H₆⁴⁺ as a chain of three pairs: a lower bound from the local energy of a Jastrow function, built term by term from a shortlist

Two electrons move around these fixed nuclei, with positions (x, y, z) in bohr:
  1: charge 1 at (0, 0, −4.06)
  2: charge 1 at (0, 0, −2.66)
  3: charge 1 at (0, 0, −0.7)
  4: charge 1 at (0, 0, 0.7)
  5: charge 1 at (0, 0, 2.66)
  6: charge 1 at (0, 0, 4.06)
E is the ground-state energy. In atomic units, without the constant repulsion between the nuclei, H = −∇²/2 + V, where ∇ acts on the coordinates of both electrons, u is the distance between them, and V is 1/u plus the sum over electrons and nuclei of −(charge)/(distance). Write Δ for ∇².
A variational calculation with many Gaussians gives −4.685, a little above E (computed). The task is to prove a lower bound without a basis set.

Terms that are alike share a coefficient, and are written as sums:
  Σ is over all the nuclei
  Σ_A is over nuclei 1 and 6
  Σ_B is over nuclei 2 and 5
  Σ_C is over nuclei 3 and 4
  Σ_M is over the pairs (2, 3) and (5, 4), 2.0 apart
Inside a sum, a is an electron's distance from the first nucleus and b from the second. So |∇a| = 1 and Δa = 2/a, and c = ∇a·∇b is the cosine of the angle between the directions to the two nuclei. Also r² = x² + y² + z². A term for one electron stands for its sum over both.
Terms for both electrons depend on u and, inside a sum, on the electrons' distances a₁ and a₂ from the nucleus, on Hylleraas's coordinates s = a₁ + a₂ and t = a₁ − a₂, and on the scalar product h of their positions measured from it. In those terms p = a₁a₂, and c is instead h/p, the cosine of the angle between the electrons. Then
  |∇s|² = 2, |∇t|² = 2, |∇u|² = 2, |∇h|² = (s² + t²)/2, ∇s·∇t = 0, ∇s·∇u = s(1 − c)/u, ∇s·∇h = sc, ∇t·∇u = t(1 + c)/u, ∇t·∇h = −tc, ∇u·∇h = −u, Δs = 2s/p, Δt = −2t/p, Δu = 4/u, Δh = 0.

The local energy of φ = exp(−S) is
  W = Hφ/φ = V + ΔS/2 − |∇S|²/2.
For any state ψ, integration by parts gives ⟨ψ|H − W|ψ⟩ = ∫|∇ψ − ψ∇φ/φ|²/2 ≥ 0, so E ≥ inf W (Barta's inequality). Here S must be finite inside the region. It may have cusps, but no kink across a surface, which would add a delta function to W. W is concave in the coefficients of S, so optimizing them is a convex problem with one constraint for each configuration, and only a few constraints are active. Adding a multiple of f to S changes W at the rate Δf/2 − ∇S·∇f. It can raise the best bound by at most its coefficient times the sum of these rates, weighted by the active constraints' Lagrange multipliers. Limits are for ε → 0⁺. Where W diverges, the constraint is that its leading coefficient is not negative, and the rates are those of that coefficient. The rates use the printed coefficients. Multipliers and optimized values are only computed. The multipliers add up to 1, apart from those where W diverges, and negligible ones are left out. “Proved” means that W ≥ the bound was verified for all configurations by interval arithmetic on boxes, with 1/r as a coordinate far away, and with each pole bounded through its coefficient. In six dimensions that is costly, so only the last S is proved. To keep it affordable, the optimization holds the coefficient of each pole at a nucleus above 0.012, and that of 1/u above 0.15. The proved bound is rounded down, and the gaps and the final percentage come from the printed energies.

Start with S = α Σ_A(a) + β Σ_B(a) + γ Σ_C(a), a product of orbitals on all the nuclei. W's poles at the nuclei must not be negative, so α ≥ 1, β ≥ 1 and γ ≥ 1. But far away all the ∇a are parallel, so |∇S|² tends to at least 72, and the best bound is only −36. S needs each cusp only near its own nucleus.

The first new term comes from a scan of logarithms and reciprocals of sums over the nuclei, with constants sized from the charges and the variational calculation. Every candidate in turn is added, with all the coefficients roughly optimized, and one is picked by how much of the gap to the computed E it closes, with a penalty for its length. The other candidates shown are sampled afterwards, favouring those that gain, but leaving out any that beat it or nearly tie. The numbers shown come from optimizing every table again, more thoroughly, after the whole search.

Round 1. About 80 candidates are tried for a term δf, including these:
  f = ln(Σ_A(exp(−2a)) + 1.5 Σ_B(exp(−2a)) + Σ_C(exp(−2a))).
  f = ln(Σ(1/(5 + a²))), for which, with m for the sum, ∇m = Σ((−2a/(5 + a²)²)∇a), Δm = Σ(8a²/(5 + a²)³ − 6/(5 + a²)²) and Δf = Δm/m − |∇m|²/m².
  f = ln(Σ(exp(−2a))), for which, with m for the sum, ∇m = Σ((−2 exp(−2a))∇a), Δm = Σ((4 − 4/a) exp(−2a)) and Δf = Δm/m − |∇m|²/m².
  f = ln(Σ_A(exp(−2a)) + Σ_B(exp(−2a)) + 0.7 Σ_C(exp(−2a))).
  f = ln(Σ(exp(−a))), for which, with m for the sum, ∇m = Σ((−exp(−a))∇a), Δm = Σ((1 − 2/a) exp(−a)) and Δf = Δm/m − |∇m|²/m².
With all the coefficients optimized again:
  f | best δ | bound
  ln(Σ_A(exp(−2a)) + 1.5 Σ_B(exp(−2a)) + Σ_C(exp(−2a))) | −0.54 | −5.59
  ln(Σ(1/(5 + a²))) | no gain (meaning under about 1% of what is left to gain)
  ln(Σ(exp(−2a))) | −0.55 | −5.62
  ln(Σ_A(exp(−2a)) + Σ_B(exp(−2a)) + 0.7 Σ_C(exp(−2a))) | −0.56 | −5.63
  ln(Σ(exp(−a))) | −1.5 | −4.97
Keep ln(Σ(exp(−a))), so that S = α Σ_A(a) + β Σ_B(a) + γ Σ_C(a) + δ ln(Σ(exp(−a))).
The optimum has δ ≈ −1.48, γ ≈ 0.0515, β ≈ 0.0149 and α ≈ 0.142, and before rounding gives inf W ≈ −4.972 (computed), which leaves a gap of 0.29 to the computed E.
At the optimum, the active constraints are:
  (1) electron 1 at (0.6, 0, −0.66), 0.60 from nucleus 3; electron 2 at (−0.6, 0, 2.87), 0.64 from nucleus 5; u ≈ 3.7: multiplier 0.88
  (2) electron 1 at (0.5, 0, −0.3), 0.64 from nucleus 3; electron 2 at (−0.1, 0, 5.4), 1.3 from nucleus 6; u ≈ 5.7: multiplier 0.12

Later terms often gain nothing until others are there, so a larger search, which is not shown, first makes a shortlist. From about 230 simple terms, sized in the same way, it adds many to S, picking each to reduce the mean square of W's shortfall below a goal near the computed E. It then drops the least useful of them until eight are left, and repeats the adding and dropping twice more.
The later rounds go back to the S of round 1, and only decide in what order to add these terms, and when to stop. Each optimizes roughly with every unused one, then fully with the three that look best, and keeps the best of those. Their pairs are tried too, and the best pair is kept instead if it does clearly better and none of the three gains much alone. Only then are the pairs shown, without near-ties. A few other terms are drawn at random for comparison. They are never kept, and are left out if they nearly tie with the best of the three, or beat it.

Round 2. The shortlist has eight candidates for a term ηf, and these look best:
  f = ln(Σ_A(exp(−0.8a)) + 0.5 Σ_B(exp(−0.8a)) + Σ_C(exp(−0.8a))).
  f = Σ_B(u/(5 + s)), Δf = Σ_B(4/(u(5 + s)) − 2s(1 − c)/(u(5 + s)²) − 2su/(p(5 + s)²) + 4u/(5 + s)³).
  f = ln(0.5 Σ_A(exp(−1.2a)) + Σ_B(exp(−1.2a)) + Σ_C(exp(−1.2a))).
Another, for comparison:
  f = Σ_A(a²/(1 + a)), Δf = Σ_A(6/(1 + a) − 6a/(1 + a)² + 2a²/(1 + a)³).
The rates are left out, because not all their weighted sums are reliable.
With all the coefficients optimized again:
  f | best η | bound
  ln(Σ_A(exp(−0.8a)) + 0.5 Σ_B(exp(−0.8a)) + Σ_C(exp(−0.8a))) | 0.25 | −4.968
  Σ_B(u/(5 + s)) | −0.11 | −4.958
  ln(0.5 Σ_A(exp(−1.2a)) + Σ_B(exp(−1.2a)) + Σ_C(exp(−1.2a))) | −0.33 | −4.955
  Σ_A(a²/(1 + a)) | 0.32 | −4.961
Some pairs, as ηf + ζg:
  f | g | best η, ζ | bound
  ln(0.5 Σ_A(exp(−1.2a)) + Σ_B(exp(−1.2a)) + Σ_C(exp(−1.2a))) | ln(Σ_A(exp(−0.8a)) + 0.5 Σ_B(exp(−0.8a)) + Σ_C(exp(−0.8a))) | −0.80, −0.81 | −4.946
  Σ_B(u/(5 + s)) | ln(Σ_A(exp(−0.8a)) + 0.5 Σ_B(exp(−0.8a)) + Σ_C(exp(−0.8a))) | −0.25, 0.62 | −4.948
  ln(0.5 Σ_A(exp(−1.2a)) + Σ_B(exp(−1.2a)) + Σ_C(exp(−1.2a))) | Σ_B(u/(5 + s)) | −0.55, −0.36 | −4.931
Keep ln(0.5 Σ_A(exp(−1.2a)) + Σ_B(exp(−1.2a)) + Σ_C(exp(−1.2a))) and Σ_B(u/(5 + s)), so that S = α Σ_A(a) + β Σ_B(a) + γ Σ_C(a) + δ ln(Σ(exp(−a))) + η ln(0.5 Σ_A(exp(−1.2a)) + Σ_B(exp(−1.2a)) + Σ_C(exp(−1.2a))) + ζ Σ_B(u/(5 + s)).
The optimum has ζ ≈ −0.358, η ≈ −0.552, δ ≈ −0.739, γ ≈ 0.0968, β ≈ −0.0543 and α ≈ 0.204, and before rounding gives inf W ≈ −4.931 (computed), which leaves a gap of 0.25.
At the optimum, the active constraints are:
  (1) electron 1 at (0.59, 0, 2.95), 0.66 from nucleus 5; electron 2 at (0.62, 0, −0.33), 0.72 from nucleus 3; u ≈ 3.3: multiplier 0.69
  (2) electron 1 at (0.5, 0, −0.1), 0.78 from nucleus 3; electron 2 at (0.2, 0, 5.3), 1.3 from nucleus 6; u ≈ 5.4: multiplier 0.17
  (3) electron 1 at (0.45, 0, 1.41), 0.84 from nucleus 4; electron 2 at (0.45, 0, −1.41), 0.84 from nucleus 3; u ≈ 2.8: multiplier 0.14
  (4) electron 1 at (ε, 0, 2.66), on nucleus 5; electron 2 at (1/ε, 0, −0.1/ε), far away: εW → β − 0.7δ − 0.993η − 1 (to three digits), multiplier 0.038

Round 3. The shortlist has six candidates for a term κf, and those that look best include these:
  f = z²/(3 + r²)², Δf = 2/(3 + r²)² − 28z²/(3 + r²)³ + 24r²z²/(3 + r²)⁴.
  f = Σ(t²/(2 + u)²), Δf = Σ(4/(2 + u)² − 4t²/(p(2 + u)²) − 8t²(2 + c)/(u(2 + u)³) + 12t²/(2 + u)⁴).
Others, for comparison:
  f = Σ_B(u²/(1 + s)³), Δf = Σ_B(12/(1 + s)³ − 12s(1 − c)/(1 + s)⁴ − 6su²/(p(1 + s)⁴) + 24u²/(1 + s)⁵).
  f = Σ(h/(5 + s)), Δf = Σ(−2hs/(p(5 + s)²) − 2sc/(5 + s)² + 4h/(5 + s)³).
  f = Σ(t⁴/(1 + s)⁴), Δf = Σ(24t²/(1 + s)⁴ − 8t⁴/(p(1 + s)⁴) − 8st⁴/(p(1 + s)⁵) + 40t⁴/(1 + s)⁶).
One more from the shortlist is left out, because its weighted sum of rates is unreliable.
With all the coefficients optimized again:
  f | rates at (1), (2), (3), (4) | weighted sum | best κ | bound
  z²/(3 + r²)² | 0.064, 0.11, −0.17, 0 | 0.039 | 0.26 | −4.925
  Σ(t²/(2 + u)²) | −0.55, −0.44, −0.97, 0 | −0.59 | −0.21 | −4.877
  Σ_B(u²/(1 + s)³) | 0.013, 0.0059, 0.0060, 0 | 0.011 | no gain
  Σ(h/(5 + s)) | −0.83, 0.41, 0.16, 0 | −0.48 | −0.047 | −4.913
  Σ(t⁴/(1 + s)⁴) | 0.33, 0.010, 0.14, 0 | 0.25 | 0.16 | −4.910
Keep Σ(t²/(2 + u)²), so that S = α Σ_A(a) + β Σ_B(a) + γ Σ_C(a) + δ ln(Σ(exp(−a))) + η ln(0.5 Σ_A(exp(−1.2a)) + Σ_B(exp(−1.2a)) + Σ_C(exp(−1.2a))) + ζ Σ_B(u/(5 + s)) + κ Σ(t²/(2 + u)²).
The optimum has κ ≈ −0.207, ζ ≈ −0.883, η ≈ −0.634, δ ≈ −0.498, γ ≈ 0.104, β ≈ 0.0335 and α ≈ 0.157, and before rounding gives inf W ≈ −4.877 (computed), which leaves a gap of 0.19.
At the optimum, the active constraints are:
  (1) electron 1 at (0.09, 0.64, −0.34), 0.74 from nucleus 3; electron 2 at (0.83, 0, 3.11), 0.94 from nucleus 5; u ≈ 3.6: multiplier 0.92
  (2) electron 1 at (−0.5, 0, 0.4), 0.58 from nucleus 4; electron 2 at (0.5, 0, −0.4), 0.58 from nucleus 3; u ≈ 1.3: multiplier 0.06
  (3) electron 1 at (0, 0, 4.7), 0.64 from nucleus 6; electron 2 at (0, 0, −4.7), 0.64 from nucleus 1; u ≈ 9.4: multiplier 0.02
  (4) electron 1 at (ε, 0, 2.66), on nucleus 5; electron 2 at (1/ε, 0, −0.1/ε), far away: εW → β − 0.7δ − 0.993η − 1 (to three digits), multiplier 0.37

Round 4. The shortlist has five candidates for a term νf, and these look best:
  f = Σ_B(1/(1 + a²)), Δf = Σ_B(8a²/(1 + a²)³ − 6/(1 + a²)²).
  f = Σ_B(t²/(5 + s)³), Δf = Σ_B(4/(5 + s)³ − 4t²/(p(5 + s)³) − 6st²/(p(5 + s)⁴) + 24t²/(5 + s)⁵).
  f = Σ(t²/(2 + s)²), Δf = Σ(4/(2 + s)² − 4t²/(p(2 + s)²) − 4st²/(p(2 + s)³) + 12t²/(2 + s)⁴).
Others, for comparison:
  f = Σ_B(√(1 + a²)), Δf = Σ_B(3/√(1 + a²) − a²/((1 + a²)√(1 + a²))).
  f = Σ_A(t⁴/(2 + s)⁴), Δf = Σ_A(24t²/(2 + s)⁴ − 8t⁴/(p(2 + s)⁴) − 8st⁴/(p(2 + s)⁵) + 40t⁴/(2 + s)⁶).
With all the coefficients optimized again:
  f | rates at (1), (2), (3), (4) | weighted sum | best ν | bound
  Σ_B(1/(1 + a²)) | 0.41, 0.13, 0.60, 0 | 0.40 | 0.067 | −4.858
  Σ_B(t²/(5 + s)³) | 0.0070, 0.0050, 0.012, 0 | 0.0070 | 4.9 | −4.846
  Σ(t²/(2 + s)²) | 0.18, 0.41, 0.35, 0 | 0.20 | 0.29 | −4.825
  Σ_B(√(1 + a²)) | −0.020, 0.89, −5.8, 0 | −0.081 | −0.13 | −4.870
  Σ_A(t⁴/(2 + s)⁴) | 0.041, 0.0016, 0.17, 0 | 0.041 | 0.41 | −4.863
Keep Σ(t²/(2 + s)²), so that S = α Σ_A(a) + β Σ_B(a) + γ Σ_C(a) + δ ln(Σ(exp(−a))) + η ln(0.5 Σ_A(exp(−1.2a)) + Σ_B(exp(−1.2a)) + Σ_C(exp(−1.2a))) + ζ Σ_B(u/(5 + s)) + κ Σ(t²/(2 + u)²) + ν Σ(t²/(2 + s)²).
The optimum has ν ≈ 0.29, κ ≈ −0.258, ζ ≈ −1.08, η ≈ −0.618, δ ≈ −0.584, γ ≈ 0.115, β ≈ −0.0106 and α ≈ 0.184, and before rounding gives inf W ≈ −4.825 (computed), which leaves a gap of 0.14.
At the optimum, the active constraints are:
  (1) electron 1 at (0.09, 0.54, −0.36), 0.64 from nucleus 3; electron 2 at (0.79, 0, 3.17), 0.94 from nucleus 5; u ≈ 3.6: multiplier 0.66
  (2) electron 1 at (0.34, 0.94, 0.31), 1.1 from nucleus 4; electron 2 at (1, 0, −0.31), 1.1 from nucleus 3; u ≈ 1.3: multiplier 0.25
  (3) electron 1 at (0.4, 0, −0.3), 0.57 from nucleus 3; electron 2 at (0, 0, 5), 0.94 from nucleus 6; u ≈ 5.3: multiplier 0.06
  (4) electron 1 at (0, 0, −3), 0.34 from nucleus 2; electron 2 at (0, 0, 3), 0.34 from nucleus 5; u ≈ 6.0: multiplier 0.03
  (5) electron 1 at (ε, 0, 2.66), on nucleus 5; electron 2 at (0.03, 0, 0.79), 0.095 from nucleus 4; u ≈ 1.9: εW → β − 0.7δ − 0.993η − 0.0396ζ − 0.25κ − 0.37ν − 1 (to three digits), multiplier 0.22
  (6) electron 1 at (ε, 0, 2.66), on nucleus 5; electron 2 at (1/ε, 0, −0.1/ε), far away: εW → β − 0.7δ − 0.993η − 1 (to three digits), multiplier 0.054

Round 5. The shortlist has four candidates for a term τf, and these look best:
  f = z²/(3 + r²)².
  f = ln(Σ_A(exp(−0.8a)) + 0.5 Σ_B(exp(−0.8a)) + Σ_C(exp(−0.8a))).
  f = Σ_B(1/(1 + a²)).
Others, for comparison:
  f = Σ_B(t²/(1 + s)³), Δf = Σ_B(4/(1 + s)³ − 4t²/(p(1 + s)³) − 6st²/(p(1 + s)⁴) + 24t²/(1 + s)⁵).
  f = Σ_M(1/(1 + ab)), Δf = Σ_M(−2a/(b(1 + ab)²) − 2b/(a(1 + ab)²) − 2c/(1 + ab)² + 2a²/(1 + ab)³ + 2b²/(1 + ab)³ + 4abc/(1 + ab)³).
  f = Σ_C(ln(0.3 + a²)), Δf = Σ_C(6/(0.3 + a²) − 4a²/(0.3 + a²)²).
With all the coefficients optimized again:
  f | rates at (1), (2), (3), (4), (5), (6) | weighted sum | best τ | bound
  z²/(3 + r²)² | 0.071, 0.11, 0.092, −0.00049, 0, 0 | 0.080 | 0.25 | −4.809
  ln(Σ_A(exp(−0.8a)) + 0.5 Σ_B(exp(−0.8a)) + Σ_C(exp(−0.8a))) | −0.037, 0.51, 0.29, −1.6, −0.36, −0.36 | −0.026 | no gain
  Σ_B(1/(1 + a²)) | 0.37, 0.16, 0.26, −3.1, 0, 0 | 0.21 | 0.021 | −4.821
  Σ_B(t²/(1 + s)³) | 0.047, 0.016, 0.018, −0.21, −0.31, 0 | −0.038 | no gain
  Σ_M(1/(1 + ab)) | 0.505, 0.638, 0.161, −0.977, −1.96, −1.96 | −0.064 | no gain
  Σ_C(ln(0.3 + a²)) | 0.54, −2.2, 1.2, −1.9, 0, 0 | −0.18 | −0.023 | −4.822
Keep z²/(3 + r²)², so that S = α Σ_A(a) + β Σ_B(a) + γ Σ_C(a) + δ ln(Σ(exp(−a))) + η ln(0.5 Σ_A(exp(−1.2a)) + Σ_B(exp(−1.2a)) + Σ_C(exp(−1.2a))) + ζ Σ_B(u/(5 + s)) + κ Σ(t²/(2 + u)²) + ν Σ(t²/(2 + s)²) + τz²/(3 + r²)².
The optimum has τ ≈ 0.247, ν ≈ 0.34, κ ≈ −0.267, ζ ≈ −1.08, η ≈ −0.641, δ ≈ −0.592, γ ≈ 0.105, β ≈ −0.0225 and α ≈ 0.187, and before rounding gives inf W ≈ −4.809 (computed), which leaves a gap of 0.12.
At the optimum, the active constraints with the largest multipliers, apart from those where W diverges, are:
  (1) electron 1 at (0.03, 0.57, −0.5), 0.60 from nucleus 3; electron 2 at (0.78, 0, 3.16), 0.93 from nucleus 5; u ≈ 3.8: multiplier 0.58
  (2) electron 1 at (0.4, 1, 0.3), 1.1 from nucleus 4; electron 2 at (1.1, 0, −0.3), 1.2 from nucleus 3; u ≈ 1.4: multiplier 0.11
  (3) electron 1 at (−0.03, 0, 1.07), 0.37 from nucleus 4; electron 2 at (0.82, 0, 2.06), 1.0 from nucleus 5; u ≈ 1.3: multiplier 0.1
  (4) electron 1 at (0, 0, −1.3), 0.60 from nucleus 3; electron 2 at (0, 0, 5.2), 1.1 from nucleus 6; u ≈ 6.5: multiplier 0.1

Round 6. The shortlist has three candidates for a term ξf:
  f = Σ_B(t²/(5 + s)³).
  f = ln(Σ_A(exp(−0.8a)) + 0.5 Σ_B(exp(−0.8a)) + Σ_C(exp(−0.8a))).
  f = Σ_B(1/(1 + a²)).
Another, for comparison:
  f = Σ_A(t²/((3 + s)(3 + u))), Δf = Σ_A(4/((3 + s)(3 + u)) − 4t²/(p(3 + s)(3 + u)) − 4t²(2 + c)/(u(3 + s)(3 + u)²) + 4t²/((3 + s)(3 + u)³) − 2st²/(p(3 + s)²(3 + u)) + 2st²(1 − c)/(u(3 + s)²(3 + u)²) + 4t²/((3 + s)³(3 + u))).
With all the coefficients optimized again:
  f | best ξ | bound
  Σ_B(t²/(5 + s)³) | no gain
  ln(Σ_A(exp(−0.8a)) + 0.5 Σ_B(exp(−0.8a)) + Σ_C(exp(−0.8a))) | −0.64 | −4.803
  Σ_B(1/(1 + a²)) | no gain
  Σ_A(t²/((3 + s)(3 + u))) | no gain
Some pairs, as ξf + θg:
  f | g | best ξ, θ | bound
  ln(Σ_A(exp(−0.8a)) + 0.5 Σ_B(exp(−0.8a)) + Σ_C(exp(−0.8a))) | Σ_B(1/(1 + a²)) | −0.67, 0.025 | −4.797
  Σ_B(t²/(5 + s)³) | Σ_B(1/(1 + a²)) | 2.8, 0.0036 | −4.808
Keep ln(Σ_A(exp(−0.8a)) + 0.5 Σ_B(exp(−0.8a)) + Σ_C(exp(−0.8a))) and Σ_B(1/(1 + a²)), so that S = α Σ_A(a) + β Σ_B(a) + γ Σ_C(a) + δ ln(Σ(exp(−a))) + η ln(0.5 Σ_A(exp(−1.2a)) + Σ_B(exp(−1.2a)) + Σ_C(exp(−1.2a))) + ζ Σ_B(u/(5 + s)) + κ Σ(t²/(2 + u)²) + ν Σ(t²/(2 + s)²) + τz²/(3 + r²)² + ξ ln(Σ_A(exp(−0.8a)) + 0.5 Σ_B(exp(−0.8a)) + Σ_C(exp(−0.8a))) + θ Σ_B(1/(1 + a²)).
The optimum has θ ≈ 0.0245, ξ ≈ −0.673, τ ≈ 0.309, ν ≈ 0.339, κ ≈ −0.274, ζ ≈ −1.08, η ≈ −0.967, δ ≈ 0.292, γ ≈ 0.0722, β ≈ 0.0288 and α ≈ 0.147, and before rounding gives inf W ≈ −4.797 (computed), which leaves a gap of 0.11.
At the optimum, the active constraints with the largest multipliers are:
  (1) electron 1 at (0.29, 0.01, −0.27), 0.52 from nucleus 3; electron 2 at (−1.1, 0, 3.06), 1.2 from nucleus 5; u ≈ 3.6: multiplier 0.321
  (2) electron 1 at (0.58, 0.77, −0.67), 0.96 from nucleus 3; electron 2 at (0.97, 0, 2.94), 1.0 from nucleus 5; u ≈ 3.7: multiplier 0.3
  (3) electron 1 at (−0.17, 0, 1.14), 0.47 from nucleus 4; electron 2 at (0.58, 0, 2.17), 0.76 from nucleus 5; u ≈ 1.3: multiplier 0.15
  (4) electron 1 at (0.3, 0, 2.9), 0.38 from nucleus 5; electron 2 at (0.3, 0, −2.9), 0.38 from nucleus 2; u ≈ 5.8: multiplier 0.1

Round 7. The shortlist has one candidate for a term ωf:
  f = Σ_B(t²/(5 + s)³).
Others, for comparison:
  f = Σ_A(ln(1 + a)), Δf = Σ_A(2/(a(1 + a)) − 1/(1 + a)²).
  f = ln(Σ_A(exp(−2a)) + Σ_B(exp(−2a)) + 0.5 Σ_C(exp(−2a))).
With all the coefficients optimized again:
  f | best ω | bound
  Σ_B(t²/(5 + s)³) | 7.6 | −4.789
  Σ_A(ln(1 + a)) | −0.13 | −4.794
  ln(Σ_A(exp(−2a)) + Σ_B(exp(−2a)) + 0.5 Σ_C(exp(−2a))) | 0.038 | −4.792
Keep Σ_B(t²/(5 + s)³), so that S = α Σ_A(a) + β Σ_B(a) + γ Σ_C(a) + δ ln(Σ(exp(−a))) + η ln(0.5 Σ_A(exp(−1.2a)) + Σ_B(exp(−1.2a)) + Σ_C(exp(−1.2a))) + ζ Σ_B(u/(5 + s)) + κ Σ(t²/(2 + u)²) + ν Σ(t²/(2 + s)²) + τz²/(3 + r²)² + ξ ln(Σ_A(exp(−0.8a)) + 0.5 Σ_B(exp(−0.8a)) + Σ_C(exp(−0.8a))) + θ Σ_B(1/(1 + a²)) + ω Σ_B(t²/(5 + s)³).
The optimum has ω ≈ 7.59, θ ≈ 0.032, ξ ≈ −1, τ ≈ 0.553, ν ≈ 0.24, κ ≈ −0.298, ζ ≈ −1.16, η ≈ −1.06, δ ≈ 0.644, γ ≈ 0.0156, β ≈ 0.161 and α ≈ 0.0623, and before rounding gives inf W ≈ −4.789 (computed), which leaves a gap of 0.10.

With the coefficients rounded one at a time, optimizing the rest again, and with room left for the interval arithmetic,
  S = 0.05 Σ_A(a) + 0.17 Σ_B(a) + 0.01 Σ_C(a) + 0.56 ln(Σ(exp(−a))) − ln(0.5 Σ_A(exp(−1.2a)) + Σ_B(exp(−1.2a)) + Σ_C(exp(−1.2a))) − 1.17 Σ_B(u/(5 + s)) − 0.3 Σ(t²/(2 + u)²) + 0.25 Σ(t²/(2 + s)²) + 0.6z²/(3 + r²)² − ln(Σ_A(exp(−0.8a)) + 0.5 Σ_B(exp(−0.8a)) + Σ_C(exp(−0.8a))) + 0.03 Σ_B(1/(1 + a²)) + 8 Σ_B(t²/(5 + s)³)
is proved to give E ≥ −4.798. Without the electrons' repulsion the energy would be −5.198 (computed), so the bound recovers about 78% of what the repulsion adds.